Ground-state energy of soft matter in 8 dimensions with the double-Gaussian potential exp(−1.5r²) − 0.25 exp(−4.5r²)

Identical classical particles lie in 8 dimensions at mean density 1, with the pair energy v(r) = exp(−1.5r²) − 0.25 exp(−4.5r²). They may coincide. Bound e₀, the infimum of the energy per particle e over all periodic configurations, with any cell and any number of particles in it.

Bounds are rounded outwards (lower ones down, upper ones up). Unless stated otherwise, gaps come from the printed bounds.

Poisson summation gives, for any smooth and rapidly falling radial h,
e = [ĥ(0) − h(0)]/2 + ½ Σ n (v − h)(r) + ½ Σ m ĥ(k),
where n is the mean number of partners at distance r, m ≥ 0 is the Bragg intensity at |k| > 0 (1 for each reciprocal vector of a lattice), and transforms use exp(−2πik·x). The first term is Cohn and Kumar's bound if h ≤ v and ĥ ≥ 0. Numerically v̂(0) = 19.182, and v̂ dips to −0.0013 at k = 1.25, so h = v isn't allowed. The E₈ crystal has its first Bragg shell at 1.414, and putting that at the dip would take (1.414/1.25)⁸ = 2.7 particles per site.

The best trial crystal from a wider scan, and four of its rivals, with each pair on a site costing v(0) = 0.75. Both v and e use the unrounded r, and e covers all shells, with the tail bounded.
crystal | per site | first three r (n) on other sites | v(r) | e, at most
E₈ | 4 | 1.682 (960), 2.378 (8640), 2.913 (26880) | 0.0144, 0.000206, 2.97×10⁻⁶ | 8.9554766
E₈ | 5 | 1.729 (1200), 2.446 (10800), 2.995 (33600) | 0.0113, 0.000127, 1.43×10⁻⁶ | 8.9689
E₈ | 3 | 1.622 (720), 2.294 (6480), 2.81 (20160) | 0.0193, 0.000372, 7.18×10⁻⁶ | 8.9750
E₈ | 6 | 1.769 (1440), 2.502 (12960), 3.064 (40320) | 0.00914, 8.35×10⁻⁵, 7.63×10⁻⁷ | 9.0116
E₈ | 2 | 1.542 (480), 2.181 (4320), 2.671 (13440) | 0.0282, 0.000797, 2.25×10⁻⁵ | 9.0305

A certificate of degree 3. With x = 0.5πr² and y = πk²/0.5, the transform takes x, x², x³ times e⁻ˣ to 4 − y, 20 − 10y + y², 120 − 90y + 18y² − y³ times 0.5^(−4) e⁻ʸ. So
h = (0.749 + 0.111x + 0.00224x² − 0.000883x³) e⁻ˣ has
ĥ = 0.5^(−4) (1.13184 − 0.05393y − 0.013654y² + 0.000883y³) e⁻ʸ.
Interval arithmetic proves h ≤ v and ĥ ≥ 0. It's nearly tight at r = 0 (v = 0.7500, h = 0.7490), r = 1.88 (v = 0.004984, h = 0.004979) and k = 1.42 (ĥ = 2.6×10⁻⁶). With ĥ(0) = 18.109 it gives e₀ ≥ 8.68.

Higher degrees, verified in the same way, with the best of five widths. Gaps are relative to the correlation energy, 0.6355, by which the upper bound undercuts the 9.591 of uncorrelated particles. The shells (uncertified) are the first with a weight over 0.001 in the relaxed optimum, the cheapest n, m ≥ 0 that obey Poisson's formula to that degree. No configuration need have them.
degree | x/πr² | r (n) | k (m) | lower bound | gap | seconds (for that width)
3 | 0.5 | 0 (4.28), 1.877 (2780) | 1.415 (6308) | 8.696 | 41% | 0.01
7 | 0.4 | 0 (3.12), 1.71 (1143), 2.5 (1.55×10⁴) | 1.209 (306) | 8.9271 | 4.5% | 0.03
15 | 0.5 | 0 (3.08), 1.687 (987), 2.393 (9308) | 1.187 (242), 1.686 (2327) | 8.95420 | 0.20% | 0.05
27 | 0.8 | 0 (3.07), 1.686 (978), 2.384 (8822) | 1.186 (240), 1.678 (2165) | 8.955345 | 0.021% | 0.1
41 | 0.8 | 0 (3.08), 1.686 (978), 2.384 (8804) | 1.186 (240), 1.678 (2160) | 8.9553817 | 0.015% | 0.3
So 8.9553817 ≤ e₀ ≤ 8.9554766.

The gap, from unrounded values, shell by shell in the best trial state:
shell | n or m | share of gap
r = 0 | 3 | 0.1%
r = 1.682 | 960 | 26.3%
r = 2.378 | 8640 | 8.1%
k = 1.189 | 240 | 50.4%
k = 1.682 | 2160 | 8.9%
k = 2.06 | 6720 | 1.6%
Farther shells supply 4.6%.

The last h also proves e₀ ≥ 9.33038168ρ − 0.37499998 at every density ρ. If no two particles are closer than r₀, h ≤ v is only needed beyond it, and degree 41 gives e ≥ 8.95776 for r₀ = 0.05. So no configuration that keeps all particles 0.05 apart can reach e₀.